Band bottom of a tetragonal array of antidots with space group P4/nmm

A particle in the infinite continuum has H = −∇²/(4π²) + V. The cell is spanned by perpendicular vectors of lengths 1, 1 and 1.25. With centres in fractional coordinates, V = 0.6 in balls of radius 0.29 centred at (1/4, 1/4, 0.05) and (3/4, 3/4, 0.95); and V = 0 elsewhere. Bound its least energy E₀.

Bounds are rounded outwards (lower ones down, upper ones up), and each term in a sum's upper bound is rounded up. Percentage widths come from the printed numbers.

The balls fill f = 2×(4π/3)×0.29³/1.25 ≈ 0.163457 of the cell. So ⟨V⟩ ≈ 0.09807, its variance is σ² ≈ 0.04923, and 0 ≤ E₀ ≤ 0.0981. Wave vectors are listed in the reciprocal basis, so exp(2πi G·r) is periodic for integers G = (h, j, l), and |G|² = h² + j² + 0.64l². The ground state is periodic, and every wave but the constant has kinetic energy t = |G|² ≥ 0.64. Temple's bound is ⟨V⟩ − σ²/(0.64 − ⟨V⟩) ≥ 0.0072. Capping all those t at 0.64 lowers H to 0.64 + V minus 0.64 times the projector on the constant. So E is a lower bound if 0.64 + V − E is positive, with harmonic mean at least 0.64. At E = 0.0528 that mean is 1/(0.163457/1.1872 + 0.836543/0.5872) ≈ 0.64008.

The Fourier coefficients are V(G) = V f F S, where F = 3(sin x − x cos x)/x³ at x = 2π|G| × radius, and S is the mean of exp(−2πi G·r) over the centres. Let w sum |V(G)|² over a set of equivalent G, so that by Parseval the w total σ². Among the first shells, it vanishes for (1, 0, 0). Off the constant, H ≥ t, so by the Schur complement any E below 0.64 with Σ w/(t − E) ≤ ⟨V⟩ − E is a lower bound. Try E = 0.0646, with F and w calculated from unrounded values:

G | count | t | x | F | S | w | w/(t − 0.0646) ≤
(0, 0, 1) | 2 | 0.64 | 1.46 | 0.803 | 0.951 | 0.01122 | 0.01950
(1, 0, 1) | 8 | 1.64 | 2.33 | 0.551 | −0.309 | 0.00223 | 0.00142
(1, 1, 0) | 4 | 2 | 2.58 | 0.475 | −1 | 0.008698 | 0.00450
(0, 0, 2) | 2 | 2.56 | 2.92 | 0.371 | 0.809 | 0.00173 | 0.00070
(1, 1, 1) | 8 | 2.64 | 2.96 | 0.357 | −0.951 | 0.008895 | 0.00346
(1, 0, 2) | 8 | 3.56 | 3.44 | 0.221 | −0.588 | 0.00130 | 0.00038
(2, 0, 0) | 4 | 4 | 3.64 | 0.168 | −1 | 0.00109 | 0.00028

The remaining 0.01407, or 29% of σ², has t ≥ 4.56 and adds at most 0.00313. The total, 0.03337, is under ⟨V⟩ − E ≥ 0.03347, so E₀ ≥ 0.0646, which beats 0.0528.

Now keep all waves below t = Λ, and write [g] for a function's matrix in them. Schur's bound subtracts ([V²] − [V]²)/(Λ − E) from [V]. Capping the kinetic energy at Λ replaces [V] by [1/(Λ + V − E)]⁻¹ − Λ + E, since a positive g is at least [1/g]⁻¹. Either way, E is a lower bound if t plus that matrix has no eigenvalue below E.

waves | Λ | Ritz (upper) | Schur | capped | width/(⟨V⟩ − E₀) | time
1 | 0.640 | 0.099 | 0.018 | 0.052 | 200% | 4 ms
19 | 2.56 | 0.0778 | 0.0707 | 0.0715 | 27% | 4 ms
41 | 4.56 | 0.0752 | 0.0730 | 0.0731 | 9.0% | 7 ms
139 | 9.64 | 0.07495 | 0.07408 | 0.07411 | 3.6% | 27 ms
399 | 18.2 | 0.07467 | 0.07438 | 0.07439 | 1.2% | 0.3 s
1011 | 33.4 | 0.07461 | 0.07449 | 0.07449 | 0.51% | 2.6 s

So 0.07449 ≤ E₀ ≤ 0.07461. The table's percentages take ⟨V⟩ − E₀ as 0.02346. From 139 waves on, the width falls about as Λ^−1.6. The Ritz state has kinetic energy 0.019, and 9.3% of its weight in the balls, which fill 16%.

Second-order perturbation theory has Σw/t ≈ 0.01753 + 0.00136 + 0.00435 + 0.00068 + 0.00337 + 0.00037 + 0.00027, plus at most 0.00309. Its energy, in [0.0670, 0.0702], is provably too low.

At other strengths:

V scaled by | ⟨V⟩ | capped, one wave | E₀ from 399 waves
−1 | −0.0981 | −0.2314 | [−0.13345, −0.13289]
0.25 | 0.0245 | 0.0203 | [0.02278, 0.02282]
1 | 0.0981 | 0.0528 | [0.07439, 0.07467]
4 | 0.3923 | 0.0849 | [0.1650, 0.1671]